Classical Heisenberg spins on the square tube, with J₁, J₁′ and J₂′

The infinite square tube consists of the integer points (x, y, z) with y and z each 0 or 1, with metric R² = x² + y² + z². Each site has a classical unit vector S in three dimensions, and H = Σ J Sᵢ·Sⱼ, counting each pair once, with couplings labelled by symmetry class.

class | R² | example | pairs per site
1 | 1 | (0,0,0) to (0,1,0) | 1
1′ | 1 | (0,0,0) to (1,0,0) | 1
2′ | 2 | (0,0,0) to (0,1,1), ends share 2 class-1 neighbours | 1/2

Bound the ground-state energy per site, E₀, for (J₁, J₁′, J₂′) = (−4, 3, 2), (8, 1, 2), (10, −8, 1) and (−4, −2, 1).

The Luttinger–Tisza method relaxes |S| = 1 on every site to ⟨|S|²⟩ = 1 on average. The energy is then a quadratic form in Fourier modes, so E₀ ≥ min λ(k), where λ is the lowest eigenvalue of Λ = ½ Σ J e^(ik·r), summed over the separations r from one sublattice to another. Here k·r = ux, and the sublattices are those of (0,0,0), (0,0,1), (0,1,0) and (0,1,1). The nonzero upper entries are
Λ₁₁ = Λ₂₂ = Λ₃₃ = Λ₄₄ = J₁′ cos u
Λ₁₂ = Λ₁₃ = Λ₂₄ = Λ₃₄ = (1/2)J₁
Λ₁₄ = Λ₂₃ = (1/2)J₂′

Symmetric points of the zone, with some exact eigenvalues, are:
k₁ = 0°: (2J₁′ − J₂′)/2 (×2), (2J₁′ + J₂′ − 2J₁)/2, (2J₁ + 2J₁′ + J₂′)/2
k₂ = 180°: (−2J₁′ − J₂′)/2 (×2), (J₂′ − 2J₁ − 2J₁′)/2, (2J₁ − 2J₁′ + J₂′)/2

For (−4, 3, 2), in terms of each class's mean C = ⟨Sᵢ·Sⱼ⟩, the energy per site is E = −4C₁ + 3C₁′ + C₂′ ≥ −8. A squared sum of the spins a, b, c, … of a cluster is never negative, and averaging it over the cluster's symmetry images constrains these means. Brackets give the classes of its pairs.
On the right triangle a (0,0,0), b (0,1,0), c (0,0,1) [ab, ac in class 1; bc in 2′], ⟨|2a − b − c|²⟩ = 6 − 8C₁ + 2C₂′, so L₁ = 3 − 4C₁ + C₂′ ≥ 0. So E + 6 = L₁ + 3(1 + C₁′) ≥ 0.
In floating point, λ = 0, −6 at the symmetric points. The least found is −6, at k₂.
Collinear spins at azimuth k·r + φ on the site at r (one φ for each sublattice), with k = 180°, φ = (0°, 0°, 0°, 0°), all at polar angle 90° (as whenever none is given), have C = (1, −1, 1) and E = −6. So E₀ = −6. Relative to the size of the upper bound, the gaps were 33% (bonds) and 0 (squares). The lower bound used only ⟨|S|²⟩ = 1, so it holds for every mode. The uniform mode has eigenvalue 0, so at magnetization M, E ≥ −6 + 6M², and a field h ≥ 12, which adds −hM, saturates the spins.

For (8, 1, 2), E = 8C₁ + C₁′ + C₂′ ≥ −10.
On the sites of L₁, ⟨|2a + b + c|²⟩ = 6 + 8C₁ + 2C₂′, so L₂ = 3 + 4C₁ + C₂′ ≥ 0. So E + 8 = L₂ + 4(1 + C₁) + (1 + C₁′) ≥ 0.
Here λ = −6, −8 at the symmetric points. The least found is −8, at k₂.
Collinear spins with k = 180°, φ = (0°, 180°, 180°, 0°) have C = (−1, −1, 1) and E = −8. So E₀ = −8. The gaps were 25% (bonds) and 0 (squares).

For (10, −8, 1), E = 10C₁ − 8C₁′ + (1/2)C₂′ ≥ −37/2. Better, E + 35/2 = (1/2)L₂ + 8(1 + C₁) + 8(1 − C₁′) ≥ 0.
Here λ = −35/2, −3/2 at the symmetric points. The least found is −35/2, at k₁.
Collinear spins with k = 0°, φ = (0°, 180°, 180°, 0°) have C = (−1, 1, 1) and E = −35/2. So E₀ = −35/2. The gaps were 5.7% (bonds) and 0 (squares).

For (−4, −2, 1), E = −4C₁ − 2C₁′ + (1/2)C₂′ ≥ −13/2. Better, E + 11/2 = (1/2)L₁ + 2(1 − C₁) + 2(1 − C₁′) ≥ 0.
Here λ = −11/2, −3/2 at the symmetric points. The least found is −11/2, at k₁.
Collinear spins with k = 0°, φ = (0°, 0°, 0°, 0°) have C = (1, 1, 1) and E = −11/2. So E₀ = −11/2. The gaps were 18% (bonds) and 0 (squares).